Free energy of a five-colour plaquette model on the square lattice

Each site of the infinite square lattice has one of the colours a, b, c, d, e. Counting the distinct colours in it, each 2×2 block has Boltzmann weight 1 with one colour or two colours; 2 with four colours; and is otherwise forbidden. Bound κ = lim Z^(1/N), where Z sums these weights on a rectangle of N sites with free boundaries. The free energy per site is −kT ln κ.

Bounds are rounded outwards (lower ones down, upper ones up), and the gaps between them come from the printed numbers.

Let λₙ and μₙ be the growth factors of Z per row on an open strip and on a cylinder, with rows of n sites. Building Z column by column instead uses a matrix S that is symmetric, because the weights are mirror symmetric. Rayleigh's principle for S, with half of a strip as trial vector, gives κ^(n−m) ≥ λₙ/λₘ for odd m < n, and tr Sⁿ gives κⁿ ≤ μₙ for even n (Calkin–Wilf).

Each growth factor is the top eigenvalue of a transfer matrix T. Rows equivalent under spatial symmetry or any permutation of the states form one class. Entry (i, j) sums the weights of all rows of class j that can follow one of class i. Rows that are forbidden, or that nothing can follow, are left out.

Strip of 1, on a alone: λ₁ = 5.
Strip of 2, on aa, ab: T = [5 8; 2 14], so λ₂ = (19 + √145)/2 ≈ 15.521.
Cylinder of 2, joined both ways round, on aa, ab: T = [5 8; 2 26], so μ₂ = (31 + √505)/2 ≈ 26.736.
Strip of 3, on aaa, aab, aba, abc: T = [5 16 8 12; 2 19 2 15; 2 4 26 24; 1 10 8 33] maps (15, 13, 25, 21) to (735, 642, 1236, 1038), so 735/15 ≤ λ₃ ≤ 1236/25. Numerically, λ₃ ≈ 49.415.
Cylinder of 3, on aaa, aab, abc: T = [5 24 0; 2 30 0; 0 0 25] has the characteristic factor x² − 35x + 102, so μ₃ = (35 + √817)/2 ≈ 31.792.
Strip of 4, on aaaa, aaab, aaba, aabb, aabc, abab, abac, abba, abbc, abca, abcd: T = [5 16 16 8 24 8 24 8 12 0 0; 2 19 7 5 18 2 18 2 15 12 24; 2 7 28 2 27 2 27 2 3 0 24; 2 10 4 14 30 2 6 2 6 3 18; 1 6 9 5 40 0 13 4 13 17 14; 2 4 4 2 0 50 96 2 0 48 0; 1 6 9 1 13 16 77 0 5 16 40; 2 4 4 2 24 2 0 26 24 0 24; 1 10 2 2 26 0 10 8 33 8 8; 0 8 0 1 34 16 32 0 8 25 40; 0 8 8 3 14 0 40 4 4 20 71] maps (8, 9, 9, 6, 8, 23, 18, 6, 6, 14, 15) to (1304, 1424, 1481, 980, 1277, 3662, 2861, 998, 994, 2292, 2387), so 1424/9 ≤ λ₄ ≤ 998/6. Numerically, λ₄ ≈ 160.00.
Cylinder of 4, on aaaa, aaab, aabb, aabc, abab, abac, abcd: T = [5 32 16 0 8 24 0; 2 35 4 0 2 27 24; 2 8 28 0 2 0 24; 0 0 0 67 0 0 0; 2 8 4 0 98 192 0; 1 18 0 0 32 113 32; 0 16 8 0 0 32 89], so μ₄ ≈ 194.01.

Each eigenvalue lies between a Rayleigh quotient and the largest ratio (Tv)ᵢ/vᵢ of a positive vector (Collatz–Wielandt), and what follows uses those enclosures unrounded, or the exact values. The table takes the best m, and gives the least gap so far in ln κ over the estimated entropy, Δ ≈ 0.67 per site. The time at n = 5 includes finding μ₅.
n | m | κ ≥ | κ ≤ | gap/Δ | time
2 | 1 | 3.1041 | 5.1707 | 76% | <0.01 s
3 | 1 | 3.1437 | – | 74% | <0.01 s
4 | 3 | 3.2379 | 3.7322 | 21% | 0.01 s
5 | 3 | 3.2558 | – | 20% | 0.06 s
6 | 5 | 3.2965 | 3.4497 | 6.8% | 0.3 s
7 | 5 | 3.3033 | – | 6.5% | 0.5 s
8 | 7 | 3.3180 | 3.3683 | 2.2% | 20 s

Parity matters here: μ₃^(1/3) = 3.168 is below κ.

Altogether 1.199 ≤ ln κ ≤ 1.215. With all weights raised to the powers 1 ∓ 0.5, μ₈ gives κ ≤ 2.5444 and κ ≤ 4.6968. As ln κ is convex in that power, chords to κ ≥ 3.3180 bound its slope, the mean log weight per site: 0.53 ≤ ⟨ln w⟩ ≤ 0.70. So the entropy has 0.49 ≤ ln κ − ⟨ln w⟩ ≤ 0.69.